The ³M terms of f⁸ with contact repulsion: a test of Hund's first rule by pair counting

Eight spin-½ fermions occupy the 14 states of one l = 3 shell, without spin–orbit coupling. With n_λ the number of pairs of orbital angular momentum λ,
H = 100 n₀ + 27 n₂ + 18 n₄ + 23 n₆,
scaled and rounded from a contact repulsion. Bound E, the lowest of the three ³M terms, and compare it with the term that Hund's rules pick.

Bounds are rounded outwards (lower ones down, upper ones up), and the distance to Hund's term up. Gaps and percentages come from the printed numbers.

Hund's term ⁷F occurs once and contains the determinant with m = 3, …, −3 up and m = 3 down. That has n₀ = 1/7, n₁ = 24/7, n₂ = 5/7, n₃ = 8, n₄ = 9/7, n₅ = 88/7 and n₆ = 13/7, so E(⁷F) ≈ 99.43.

Minimizing ⟨H⟩ over mean n_λ ≥ 0, under conditions that every state obeys, bounds E from below. Of the 28 pairs, spin 1 makes Y = n₁ + n₃ + n₅ = S(S + 1)/2 + 3·8·6/8 = 19 triplets. L = 9 fixes X = 2 n₁ + 6 n₂ + 12 n₃ + 20 n₄ + 30 n₅ + 42 n₆ at 90 + 8·6·12 = 666. So E ≥ 162.0, at n₃ = 14/3, n₄ = 9 and n₅ = 43/3. The squares of the charge and spin multipoles of rank k ≤ 6 can't be negative: G_k = 8 + 2 Σ R_k n_λ ≥ 0 and G′_k = 24 + 2 (Σ_(λ odd) − 3 Σ_(λ even)) R_k n_λ ≥ 0, with the 6j symbol R_k = 7(−1)^λ{3 3 λ; 3 3 k}. The six holes form pairs too. In a channel of w = 2λ + 1 (singlet) or 3(2λ + 1) (triplet) states, reordering the operators counts h_λ = n_λ + w(1 − 2·8/14) ≥ 0 of them, so n₀ ≥ 1/7, n₁ ≥ 9/7, n₂ ≥ 5/7, n₃ ≥ 3, n₄ ≥ 9/7, n₅ ≥ 33/7 and n₆ ≥ 13/7. With v particles unpaired (the seniority), the quasi-spin Casimir gives n₀ = (8 − v)(8 − v)/28. The levels divide into 1 with v = 4 and 2 with v = 6, so n₀ ≤ 4/7.

Each step imposes the violated condition that raises the bound most. Only the closest runners-up are named, and bounds come from the unrounded minima.
1. G′₄ = 24 − (198 n₀ − 11 n₁ − 99 n₂ + 11 n₃ + 97 n₄ + 17 n₅ + 9 n₆)/33 is −11.4 there. Imposing G′₄ ≥ 0 gives E ≥ 176.5, at n₁ = 37/7, n₄ = 67/11, n₅ = 96/7 and n₆ = 32/11. In its place, G₂ (which was −15) would give 175.4, n₀ ≥ 1/7 would give 173.7 and n₆ ≥ 13/7 would give 171.2.
2. Imposing n₀ ≥ 1/7 gives E ≥ 189.0, at n₀ = 1/7, n₁ ≈ 5.31, n₄ ≈ 5.79, n₅ ≈ 13.69 and n₆ ≈ 3.07. In its place, G₃ (which was −8.0) would give 178.7, n₃ ≥ 3 would give 178.1 and G′₃ (which was −4.0) would give 177.6.
3. G₃ = 8 − (6 n₀ + 3 n₁ − n₂ − 3 n₃ − n₄ + 3 n₅ − n₆)/3 is −8.33 there. Imposing G₃ ≥ 0 gives E ≥ 191.3, at n₀ = 1/7, n₁ = 209/70, n₃ = 25/6, n₄ ≈ 5.336, n₅ ≈ 11.848 and n₆ ≈ 3.521. In its place, n₃ ≥ 3 would give 190.6.
4. G₂ = 8 + (60 n₀ + 45 n₁ + 19 n₂ − 10 n₃ − 30 n₄ − 25 n₅ + 25 n₆)/30 is −0.900 there. Imposing G₂ ≥ 0 gives E ≥ 192.5, at n₀ = 1/7, n₁ = 89/28, n₃ = 25/6, n₄ = 56/11, n₅ = 979/84 and n₆ = 290/77. In its place, n₂ ≥ 5/7 would give 191.8.
5. Imposing n₂ ≥ 5/7 gives E ≥ 198.5, at n₀ = 1/7, n₁ = 11/4, n₂ = 5/7, n₃ = 25/6, n₄ = 344/77, n₅ = 145/12 and n₆ = 283/77.
Now all 19 hold. The linear program's multipliers give a certificate, in which no term after the first is negative in this sector. Using Σ n_λ = 28,
H = 15286/77 + (1799/22) h₀ + (15/22) G₃ + (15/11) G₂ + (92/11) h₂ − (203/11) (Y − 19) + (5/44) (X − 666) ≥ 15286/77.

The best ³M vector in 5 determinants, with n_λ ≈ 0.14, 2.17, 1.07, 6.03, 3.10, 10.80, 4.69, gives E ≤ 206.9. Its excess of 8.4 over 198.5 comes from the certificate's terms (multiplier times value in the unrounded state), led by (92/11)·0.360 for h₂ (36%), (15/11)·2.02 for G₂ (33%) and (15/22)·3.72 for G₃ (30%). The other 1% is rounding. The linear program (3 ms) leaves a gap of 7.8% of 107.5, that vector's distance to ⁷F. For O cubic in the fermion operators, O†O + OO† ≥ 0 has no three-body part. These T1 and T2 conditions (80 ms) raise the bound to 204.0 (gap 2.7%).
So 104.5 ≤ E − E(⁷F) ≤ 107.5, with the lower bound from the run with T1 and T2, whose own certificate isn't printed. The ³M terms obey Hund's first rule, as the sum rules already show.

Lower and upper bounds on the lowest term of each of these types, measured from ⁷F:
term | how many | linear program | + T1, T2 | at most
³F | 9 | 90.1 | 97.1 | 100.7
³G | 7 | 91.0 | 97.9 | 101.9
³H | 9 | 92.2 | 98.8 | 103.1
³I | 6 | 93.5 | 100.0 | 103.0
³K | 6 | 95.1 | 101.3 | 104.2
³L | 3 | 96.9 | 102.8 | 110.7
³M | 3 | 99.0 | 104.5 | 107.5
³N | 1 | 101.2 | 106.5 | 108.9
³O | 1 | 103.7 | 108.8 | 109.8